Weighted clusters for a compass-type model on a 3/8-depleted simple cubic lattice, K = (1, 1)

Spins 1/2 with Pauli matrices σ = (X, Y, Z) sit on an infinite simple cubic lattice with 3/8 of its sites removed. Its 3D cell has five sites (A, B1 to B4), and B2(1,0,0) is B2 shifted by (1,0,0) cells. Each cell's eight bonds form two symmetry classes:
class 1, K₁ = 1: x-bonds B1–B2, B1–B2(1,0,0), B3–B4, B3–B4(−1,0,0) (making chains)
class 2, K₂ = 1: y-bonds A–B1(0,1,0), A–B2; z-bonds A–B3, A–B4(0,0,1) (making four-arm stars)
H = Σ K σᵞᵢσᵞⱼ counts each bond once. Here γ is the bond's own axis. Bound the ground-state energy per site, e.

Bounds are rounded outwards (lower ones down, upper ones up). Gaps and percentages come from the printed numbers.

Let k₁, k₂ be the means of ⟨σᵞσᵞ⟩ over each class. Then e = 0.8 k₁ + 0.8 k₂. A symmetry that permutes the bonds' axes permutes X, Y and Z with them, by a rotation that includes time reversal if the permutation is odd. A site's half of its bonds splits by axis into anticommuting sums, with norms (1, 1) at A and (1, 0.5) at B1. Their squares add, so e ≥ −(1/5)√(1² + 1²) − (4/5)√(1² + 0.5²) ≥ −1.1773.

Any state bounds e from above. These repeat a unit along the given cell vectors, perhaps with commuting or disjoint gates on top, so that interval arithmetic can evaluate them on the infinite lattice.
optimized unit | repeated by | e ≤
five unentangled spins | (1,0,0) (0,1,0) (0,0,1) | −0.9 + 10⁻⁶
five spins with 8 commuting gates exp(−iθSᶻSᶻ), one a bond, in local axes | (1,0,0) (0,1,0) (0,0,1) | −0.9721
one 16-site and one 4-site cluster | (2,2,0) (1,0,1) (0,1,1) | −0.9655
one 16-site and one 4-site cluster joined by three 4-site, two 3-site and one 2-site gate | (2,2,0) (1,0,1) (0,1,1) | −0.9824

For Anderson's cluster bound, spread one cell's total couplings, 4 for k₁ and 4 for k₂, over the matching terms in a cluster, to make an operator W. Averaged over its symmetry copies, ⟨W⟩ = 5e in the ground state, so e ≥ λ/5 for its lowest eigenvalue λ. The weights can be tuned, and other terms added with weights that cancel over equivalent places, since neither changes that average. These are six of 45 clusters tried with tuned weights, each the best trade-off of bound and simplicity in its size range, except IV, picked as a weaker contrast:
I, B1 with its three neighbours and one further site: B1, A(0,−1,0), B2, B2(1,0,0), A
II, a class-1 bond with its four neighbours and one further site: B1, B2, A(0,−1,0), A, B1(−1,0,0), B2(1,0,0), A(−1,−1,0)
III, a class-1 bond with its four neighbours and two further sites: B1, B2, A, A(0,−1,0), B1(−1,0,0), B2(1,0,0), A(1,0,0), A(−1,−1,0)
IV, an octagon with two of its ten neighbours: A, B2, B1, B2(1,0,0), A(1,0,0), B1(1,1,0), B2(1,1,0), B1(0,1,0), A(0,−1,0), A(1,1,0)
V, B1 with its three neighbours and seven further sites: B1, A(0,−1,0), B2(0,−1,0), B2, B2(1,0,0), A, A(1,0,0), B1(1,0,0), B1(−1,0,0), A(1,−1,0), A(−1,−1,0)
VI, B1 with its three neighbours and ten further sites: B1, A(0,−1,0), B2, B2(1,0,0), A, A(1,0,0), B3(0,−1,0), B4(0,−1,1), B1(1,0,0), B1(−1,0,0), A(1,−1,0), A(−1,−1,0), B2(−1,0,0), B2(2,0,0)

The table has certified lower bounds on e, with the number of free weights in brackets. The gap is from a row's best bound to the best trial state's energy, relative to that energy's magnitude, 0.9824.
cluster | sites | bonds by class | equal weights | tuned weights | added pair terms | added four-site terms | gap | seconds
I | 5 | 2+2 | −1.0929 | −1.0667 (2) | −1.0667 (12) | −1.0667 (24) | 8.6% | 0.1
II | 7 | 3+3 | −1.0740 | −1.0453 (4) | −1.0453 (37) | not run | 6.4% | 0.1
III | 8 | 3+4 | −1.0683 | −1.0453 (2) | −1.0453 (19) | not run | 6.4% | 0.1
IV | 10 | 4+6 | −1.0866 | −1.0667 (1) | −1.0667 (7) | not run | 8.6% | 0.3
V | 11 | 4+6 | −1.1083 | −1.0356 (4) | −1.0356 (44) | not run | 5.4% | 1
VI | 14 | 6+7 | −1.1400 | −1.0296 (5) | −1.0295 (70) | not run | 4.8% | 61
On VI, tuned weights close 70% of the gap from −1.1400 and added pair terms 0.063%. The 8 sites of III beat the 10 of IV by 0.0214.

Number the sites of V from 1 to 11. Each row's terms share its weight evenly.
for | terms | equal weight | mean in a ground state of that W | tuned weight
k₁ | 1–4, 1–5 | 2 | −0.781 | 2.9
k₁ | 4–9, 5–8 | 2 | −0.712 | 1.1
k₂ | 1–2 | 2/3 | −0.475 | 1.6
k₂ | 2–3 | 2/3 | −1.000 | 0
k₂ | 4–6, 5–7 | 4/3 | −0.502 | 2.1
k₂ | 8–10, 9–11 | 4/3 | −0.676 | 0.3
Equal weights let k₂ be −1.000 on 2–3 but −0.475 on the equivalent 1–2. Tuning gives these two terms the weights 0 and 1.6, and both means become −0.647 in a mixture of the tuned W's lowest states. With these rounded weights, interval Cholesky factorization proves W ≥ −5.1778, so e ≥ −1.0356.

The best lower bound is the table's entry for VI with added pair terms, whose certificate isn't printed. So −1.0295 ≤ e ≤ −0.9824, which is 0.0824 to 0.1295 below the unentangled state's −0.9. Diagonalizing 10 sites with periods (1,1,−1) (1,0,1) (0,1,0) gives an uncertified −1.0090.
uncertified mean | optimum of cluster VI | best trial state | difference × coefficient in e
k₁ | −0.6812 | −0.8157 | −0.1076
k₂ | −0.6056 | −0.4124 | 0.1546
The last column adds up to 0.0470, which differs from cluster VI's gap of 0.0471 owing to rounding.

Retuning cluster V, without added terms, at other values of K₂ gives these bounds, beside its uncertified means:
K₂ | e ≥ | k₁ | k₂
0.25 | −0.8126 | −0.98 | −0.13
0.5 | −0.8521 | −0.93 | −0.27
0.75 | −0.9246 | −0.81 | −0.46
1.25 | −1.1796 | −0.50 | −0.78
1.5 | −1.3444 | −0.39 | −0.86
2 | −1.7042 | −0.27 | −0.93
Used as a trial state at another K₂, the original ground state has energy e + (0.8 k₂)(K₂ − 1), which can't be below that row's bound. Since e ≤ −0.9824, K₂ = 2 gives k₂ ≥ (−1.7042 + 0.9824)/0.8 ≥ −0.903 and K₂ = 0.5 gives k₂ ≤ (−0.8521 + 0.9824)/(−0.4) ≤ −0.325.